Proving Temple's hypothesis for ¹Σ⁺, ³Σ⁺ and ³Π in Li₃He⁹⁺ (line with spacings R, 3R/2 and R, R = 1 bohr)

Two electrons move in the continuum around fixed nuclei: Li(1), Li(2), He and Li(3) lie on a line in that order, with spacings R, 3R/2 and R, where R = 1. In atomic units Ĥ = h₁ + h₂ + 1/r₁₂, with h = −∇²/2 − 3/r_Li(1) − 3/r_Li(2) − 2/r_He − 3/r_Li(3). Energies omit the nuclear repulsion, 6/1 + 9/1 + 6/1.5 + 6/2.5 + 9/2.5 + 9/3.5 ≈ 27.571. The point group is C∞v, of whose rotations about the z axis only multiples of 45° are used to sort the states. In each of the sectors ¹Σ⁺ (totally symmetric), ³Σ⁺ and ³Π (transforming like x), the levels are E₀ ≤ E₁ ≤ …, with each multiplet counted once. How much repulsion must a bound on E₁ keep for Temple's inequality to bound E₀?

Bounds are rounded outwards (lower ones and ρ down, upper ones up). Gaps and widths come from the printed numbers, and the gaps are rounded up.

For a normalized ψ of K symmetrized correlated Gaussians, λ = ⟨Ĥ⟩ is an upper bound and r = (Ĥ − λ)ψ is the residual. If λ < ρ ≤ E₁, then (Ĥ − E₀)(Ĥ − ρ) ≥ 0, which gives Temple's E₀ ≥ λ − ‖r‖²/(ρ − λ). Even with half its kinetic energy, h is certified to stay above −18. So with T the electrons' kinetic energy and any s > 0, Ĥ + c ≥ (T + s)/2 for c = 36 + s/2. Dividing the product by Ĥ + c discounts the residual's short wavelengths, and gives the weighted bound E₀ ≥ λ − μ(ρ + c)/(ρ − λ) for a certified μ ≥ 2⟨r|(T + s)⁻¹|r⟩. Both norms are rounded up far enough to cover the rounding of λ.

The states of h below −2.62 are counted by the eigenvalues above 1 of its Birman–Schwinger kernel. Expanding that in 2024 Sturmians, with a bound on the rest, shows that eigenvalue number 29 is at most 0.984, so there are only 28: 10×σ + 6×π + 2×δ + φ. Gaussian orbitals |i⟩ approximate those, and 2×σ + 2×π more allow for correlation. Bounds on their residuals prove h ≥ Σ eᵢ|i⟩⟨i| − 2.62(1 − P), where P projects on all 34. These are the main ones used below, with their radius about the centre of charge, their mean inverse distance from each kind of centre (which shows where they sit) and their e:

orbital | √⟨r²⟩ | ⟨1/r_Li(1)⟩ | ⟨1/r_Li(2)⟩ | ⟨1/r_He⟩ | ⟨1/r_Li(3)⟩ | e
1σ | 1.15 | 1.60 | 2.54 | 0.59 | 0.37 | −10.368
2σ | 1.62 | 0.40 | 0.50 | 1.48 | 2.38 | −8.941
3σ | 1.53 | 2.39 | 1.60 | 0.55 | 0.49 | −8.416
4σ | 1.35 | 0.51 | 0.79 | 1.83 | 1.50 | −7.040
1π | 1.4 | 0.79 | 1.03 | 0.64 | 0.42 | −5.596
2π | 1.7 | 0.53 | 0.61 | 0.86 | 0.76 | −4.886
5σ | 1.6 | 0.61 | 0.97 | 0.88 | 0.57 | −4.821
6σ | 1.7 | 0.91 | 0.93 | 0.73 | 0.57 | −4.295
3π | 2.0 | 0.66 | 0.64 | 0.61 | 0.62 | −3.976
4π | 2.4 | 0.49 | 0.61 | 0.45 | 0.38 | −3.321
5π | 2.5 | 0.46 | 0.49 | 0.62 | 0.54 | −3.085

Without repulsion a configuration has its bare energy, the sum of its e. A state with an electron outside P is only known to lie above −10.368 − 2.62 = −12.988, a ceiling on every bound from these orbitals. Bazley's projection restores part of the repulsion: by Cauchy–Schwarz, 1/r₁₂ is at least the operator that is (Q r₁₂ Q)⁻¹ on a set Q of configurations and 0 elsewhere, so that replacement lowers every level. A bound is set either by an eigenvalue of the matrix inside Q or by something left outside. Q starts from the lowest two configurations. Each later step adds the lowest one outside if that holds the bound down, and otherwise the one that gains most at that step. The first few give a certificate: with their bare energies D on a diagonal and a rounded matrix M ≥ Q r₁₂ Q, completing squares in D + M⁻¹ − x leaves as many negative ones as there are eigenvalues below x. That is done with the exact M⁻¹ and shown rounded, without terms under 0.0005, and rounding M and x can leave it a little below the table's row for the same configurations. The conclusions use each table's last row, and not these short certificates. Each table also shows how far below λ the two bounds on E₀ fall with that ρ, rounded up.

¹Σ⁺ has 12·13/2 (σ⊗σ) + 8·9/2 (π⊗π) + 2·3/2 (δ⊗δ) + 1·2/2 (φ⊗φ) = 118 configurations. With K = 256 (27 s), λ = −19.21231, ‖r‖² = 1.07, s = 5, c = 38.5 and μ = 6.06×10⁻⁵.

added to Q | its bare energy | ρ set by | ρ | ρ − λ | Temple gap | weighted gap
nothing |  | 1σ 2σ | −19.309 | −0.09669 | no bound | no bound
(1σ)² | −10.368 − 10.368 = −20.736 | 1σ 2σ | −19.309 | −0.09669 | no bound | no bound
1σ 2σ | −10.368 − 8.941 = −19.309 | Q's matrix | −18.898 | 0.31431 | 3.41 | 0.00378
1σ 4σ | −10.368 − 7.040 = −17.408 | Q's matrix | −18.886 | 0.32631 | 3.28 | 0.00365
2σ 3σ | −8.941 − 8.416 = −17.357 | Q's matrix | −18.879 | 0.33331 | 3.22 | 0.00357
(2σ)² | −8.941 − 8.941 = −17.882 | Q's matrix | −18.877 | 0.33531 | 3.20 | 0.00355
(3σ)² | −8.416 − 8.416 = −16.832 | Q's matrix | −18.876 | 0.33631 | 3.19 | 0.00354
all 118 |  | Q's matrix | −18.868 | 0.34431 | 3.11 | 0.00346

In this order it takes two configurations to lift ρ above λ. For the first three, with x = −18.887:

rows of M | rows of M⁻¹, to four decimals | diagonal of D + M⁻¹ − x
0.817  −0.079  −0.127 | 1.2430  0.0540  0.0888 | −0.6060
−0.079  2.453  −0.385 | 0.0540  0.4226  0.0843 | 0.0006
−0.127  −0.385  2.011 | 0.0888  0.0843  0.5190 | 1.9980

The quadratic form is about 1.998(v₃ + 0.044v₁ + 0.042v₂)² − 0.610(v₁ − 0.082v₂)² + 0.0012v₂². Outside Q nothing is below 1σ 3σ at −18.784, so E₁ ≥ −18.887, against the table's −18.886.

³Σ⁺ has 12·11/2 (σ⊗σ) + 8·7/2 (π⊗π) + 2·1/2 (δ⊗δ) = 95 configurations. With K = 256 (25 s), λ = −18.86524, ‖r‖² = 0.967, s = 10, c = 41 and μ = 4.48×10⁻⁵.

added to Q | its bare energy | ρ set by | ρ | ρ − λ | Temple gap | weighted gap
nothing |  | 1σ 3σ | −18.784 | 0.08124 | 12.0 | 0.01226
1σ 2σ | −10.368 − 8.941 = −19.309 | 1σ 3σ | −18.784 | 0.08124 | 12.0 | 0.01226
1σ 3σ | −10.368 − 8.416 = −18.784 | Q's matrix | −17.969 | 0.89624 | 1.08 | 0.00116
3σ 5σ | −8.416 − 4.821 = −13.237 | Q's matrix | −17.962 | 0.90324 | 1.08 | 0.00115
3σ 4σ | −8.416 − 7.040 = −15.456 | Q's matrix | −17.953 | 0.91224 | 1.07 | 0.00114
3σ 6σ | −8.416 − 4.295 = −12.711 | Q's matrix | −17.946 | 0.91924 | 1.06 | 0.00113
1σ 4σ | −10.368 − 7.040 = −17.408 | Q's matrix | −17.941 | 0.92424 | 1.05 | 0.00112
all 95 |  | Q's matrix | −17.912 | 0.95324 | 1.02 | 0.00109

Dropping the repulsion already gives ρ > λ. For the first three, with x = −17.963:

rows of M | rows of M⁻¹, to four decimals | diagonal of D + M⁻¹ − x
2.491  −0.277  −0.018 | 0.4116  0.0910  0.0108 | −0.9344
−0.277  1.271  −0.150 | 0.0910  0.8141  0.0636 | −0.0069
−0.018  −0.150  1.946 | 0.0108  0.0636  0.5189 | 5.2449

The quadratic form is about 5.245(v₃ + 0.002v₁ + 0.012v₂)² − 0.934(v₁ − 0.097v₂)² + 0.0012v₂². Outside Q nothing is below 1σ 4σ at −17.408, so E₁ ≥ −17.963, against the table's −17.962.

³Π has 12·8 (σ⊗π) + 8·2 (π⊗δ) + 2·1 (δ⊗φ) = 114 configurations. With K = 256 (46 s), λ = −15.1696, ‖r‖² = 0.872, s = 10, c = 41 and μ = 0.000193. This ψ also reaches ³Φ, which Bazley's bound puts above −12.988.

added to Q | its bare energy | ρ set by | ρ | ρ − λ | Temple gap | weighted gap
nothing |  | 1σ 2π | −15.254 | −0.0844 | no bound | no bound
1σ 1π | −10.368 − 5.596 = −15.964 | Q's matrix | −15.253 | −0.0834 | no bound | no bound
1σ 2π | −10.368 − 4.886 = −15.254 | Q's matrix | −14.747 | 0.4226 | 2.07 | 0.0120
1σ 3π | −10.368 − 3.976 = −14.344 | Q's matrix | −14.737 | 0.4326 | 2.02 | 0.0118
1σ 5π | −10.368 − 3.085 = −13.453 | Q's matrix | −14.731 | 0.4386 | 1.99 | 0.0116
1σ 4π | −10.368 − 3.321 = −13.689 | Q's matrix | −14.727 | 0.4426 | 1.98 | 0.0115
3σ 2π | −8.416 − 4.886 = −13.302 | Q's matrix | −14.724 | 0.4456 | 1.96 | 0.0114
all 114 |  | Q's matrix | −14.701 | 0.4686 | 1.87 | 0.0109

In this order it takes two configurations to lift ρ above λ. For the first three, with x = −14.738:

rows of M | rows of M⁻¹, to four decimals | diagonal of D + M⁻¹ − x
1.407  −0.322  0.099 | 0.7362  0.1080  −0.0100 | −0.4898
−0.322  2.150  −0.484 | 0.1080  0.5070  0.1143 | −0.0090
0.099  −0.484  2.053 | −0.0100  0.1143  0.5145 | 0.9085

The quadratic form is about 0.909(v₃ − 0.011v₁ + 0.126v₂)² − 0.490(v₁ − 0.223v₂)² + 0.0010v₂². Outside Q nothing is below 2σ 1π at −14.537, so E₁ ≥ −14.738, against the table's −14.737.

Below, E₀ is enclosed by λ and the smallest gap. Separate Ritz calculations bound E₁ from above. The width of E₀'s enclosure is given relative to the ionization energy (the ion's ground energy, from a separate trial function, less this level's upper bound: −10.355 + 19.212 = 8.857 for ¹Σ⁺, −10.355 + 18.865 = 8.510 for ³Σ⁺, −10.355 + 15.169 = 4.814 for ³Π).

sector | leading configurations of E₀ → E₁ (uncertified) | E₀ | width | E₁ | E₁ − E₀
¹Σ⁺ | (1σ)² (93%) → 1σ 2σ (94%) | [−19.21577, −19.21231] | 0.039% | [−18.868, −18.839] | [0.344, 0.377]
³Σ⁺ | 1σ 2σ (98%) → 1σ 3σ (97%) | [−18.86633, −18.86524] | 0.013% | [−17.912, −17.848] | [0.953, 1.019]
³Π | 1σ 1π (91%) → 1σ 2π (89%) | [−15.1805, −15.1696] | 0.23% | [−14.701, −14.664] | [0.468, 0.517]

The second Ritz value of ψ's Gaussians, −17.844 in ³Σ⁺, is above E₁ and would be a false ρ. The lowest triplet is ³Σ⁺, as the same methods give ³Π ≥ −15.1805, ³Δ ≥ −13.611 and at least −12.988 in every other sector.